Hydrogen in a spherical cavity with a screening cloud: hypervirial bounds

In atomic units, H = −½∇² − 1/r + 0.375 − 0.0078125r² acts in the 3D continuum region r < 4, with ψ = 0 at r = 4. The terms after the first two are the potential of a uniform cloud of charge −1 that fills the ball. Use moments of the density to locate E, the second level with ℓ = 2, and its force on the wall at r = R = 4, meaning −∂E/∂R at fixed potential. Levels are counted within that sector.

Bounds, including intermediate ones, are rounded outwards (lower ones down, upper ones up). Gaps come from the printed numbers.

With r = 4x and e = 32E, u = r × (radial function) obeys −u″ + Qu = eu, where Q = 6/x² − 8/x + 12 − 4x². Let ∫u² dx = 1 and w = u′(1)². For g(0) = 0, the commutator with g∂ + ∂g gives ⟨Dg⟩ = g(1)w, where Dg = ½g‴ + 2(e − Q)g′ − Q′g. So
  g = x: w = 2e + 8⟨1/x⟩ − 24 + 16⟨x²⟩
  g = x²: w = 4e⟨x⟩ − 12⟨1/x⟩ + 24 − 48⟨x⟩ + 24⟨x³⟩
  g = x³: w = 6e⟨x²⟩ − 21 + 40⟨x⟩ − 72⟨x²⟩ + 32⟨x⁴⟩
  g = x⁴: w = 8e⟨x³⟩ − 24⟨x⟩ + 56⟨x²⟩ − 96⟨x³⟩ + 40⟨x⁵⟩
  g = x⁵: w = 10e⟨x⁴⟩ − 18⟨x²⟩ + 72⟨x³⟩ − 120⟨x⁴⟩ + 48⟨x⁶⟩
  g = x⁶: w = 12e⟨x⁵⟩ + 88⟨x⁴⟩ − 144⟨x⁵⟩ + 56⟨x⁷⟩
  g = x⁷: w = 14e⟨x⁶⟩ + 33⟨x⁴⟩ + 104⟨x⁵⟩ − 168⟨x⁶⟩ + 64⟨x⁸⟩
  g = x⁸: w = 16e⟨x⁷⟩ + 84⟨x⁵⟩ + 120⟨x⁶⟩ − 192⟨x⁷⟩ + 72⟨x⁹⟩
If Dg > 0 inside and g(1) ≤ 0, the two sides have opposite signs, so no level has that e. Dg is linear in e, so checking two energies excludes all between. The windows below are placed knowing the levels, from local-energy bounds.

g = 5x − 94x² + 762x³ − 3257x⁴ + 7328x⁵ − 8712x⁶ + 5188x⁷ − 1220x⁸ has g(1) = 0 and
  x·Dg = e(10x − 376x² + 4572x³ − 26056x⁴ + 73280x⁵ − 104544x⁶ + 72632x⁷ − 19520x⁸) + 1168 − 18378x + 113160x² − 369080x³ + 838032x⁴ − 1450428x⁵ + 1561320x⁶ − 666240x⁷ − 253632x⁸ + 332032x⁹ − 87840x¹⁰.
At e = 37 that is 1168 − 18008x + 99248x² − 199916x³ − 126040x⁴ + 1260932x⁵ − 2306808x⁶ + 2021144x⁷ − 975872x⁸ + 332032x⁹ − 87840x¹⁰, which stays above 1.6 on 0 < x < 1, coming closest near x = 0.68.
At e = 53 that is 1168 − 17848x + 93232x² − 126764x³ − 542936x⁴ + 2433412x⁵ − 3979512x⁶ + 3183256x⁷ − 1288192x⁸ + 332032x⁹ − 87840x¹⁰, which stays above 0.95 on 0 < x < 1, coming closest near x = 0.40.
This excludes 37 ≤ e ≤ 53.

g = 11x − 166x² + 1119x³ − 4002x⁴ + 7912x⁵ − 8637x⁶ + 4869x⁷ − 1106x⁸ has g(1) = 0 and
  x·Dg = e(22x − 664x² + 6714x³ − 32016x⁴ + 79120x⁵ − 103644x⁶ + 68166x⁷ − 17696x⁸) + 2080 − 27747x + 148776x² − 446920x³ + 949872x⁴ − 1513011x⁵ + 1497120x⁶ − 570936x⁷ − 271320x⁸ + 311616x⁹ − 79632x¹⁰.
At e = 56 that is 2080 − 26515x + 111592x² − 70936x³ − 843024x⁴ + 2917709x⁵ − 4306944x⁶ + 3246360x⁷ − 1262296x⁸ + 311616x⁹ − 79632x¹⁰, which stays above 2.1 on 0 < x < 1, coming closest near x = 0.25.
At e = 59 that is 2080 − 26449x + 109600x² − 50794x³ − 939072x⁴ + 3155069x⁵ − 4617876x⁶ + 3450858x⁷ − 1315384x⁸ + 311616x⁹ − 79632x¹⁰, which stays above 1.1 on 0 < x < 1, coming closest near x = 0.44.
This excludes 56 ≤ e ≤ 59.

Local-energy bounds show that the second level is the only one between e = 59 and 110, with the next Δ ≈ 67.0 higher. For each degree of g, linear programs extend chains of excluded windows inwards from those two values until the steps become small, each aimed part of the way to the known level and checked exactly. On what is left, any g with g(1) = 1 puts w between the extremes of Dg.
degree | new windows | e ≥ | e ≤ | gap/Δ | w ≥ | w ≤ | seconds
4 | 0 | 59 | 110 | 0.76 | – | – | 0.05
6 | 0 | 59 | 110 | 0.76 | – | – | 0.07
8 | 1 | 59 | 110 | 0.76 | – | – | 0.1
10 | 4 | 70 | 110 | 0.60 | – | – | 0.2
12 | 13 | 75.4 | 79.5 | 0.061 | 149.6 | 157.6 | 0.6
14 | 12 | 76.50 | 76.91 | 0.0061 | 151.69 | 152.51 | 0.7
16 | 10 | 76.692 | 76.726 | 5.1e-4 | 152.064 | 152.130 | 0.7
The best of these give 2.3966 ≤ E ≤ 2.3977, and the force w/(2R³) = w/128 lies between 1.18800 and 1.18852.

The eigenfunction has e ≈ 76.7, ⟨1/x⟩ ≈ 2.094, ⟨x⟩ ≈ 0.5672 and ⟨x²⟩ ≈ 0.3705 (uncertified), so the first relation reads w ≈ 153.4 + 16.8 − 24.0 + 5.9 ≈ 152.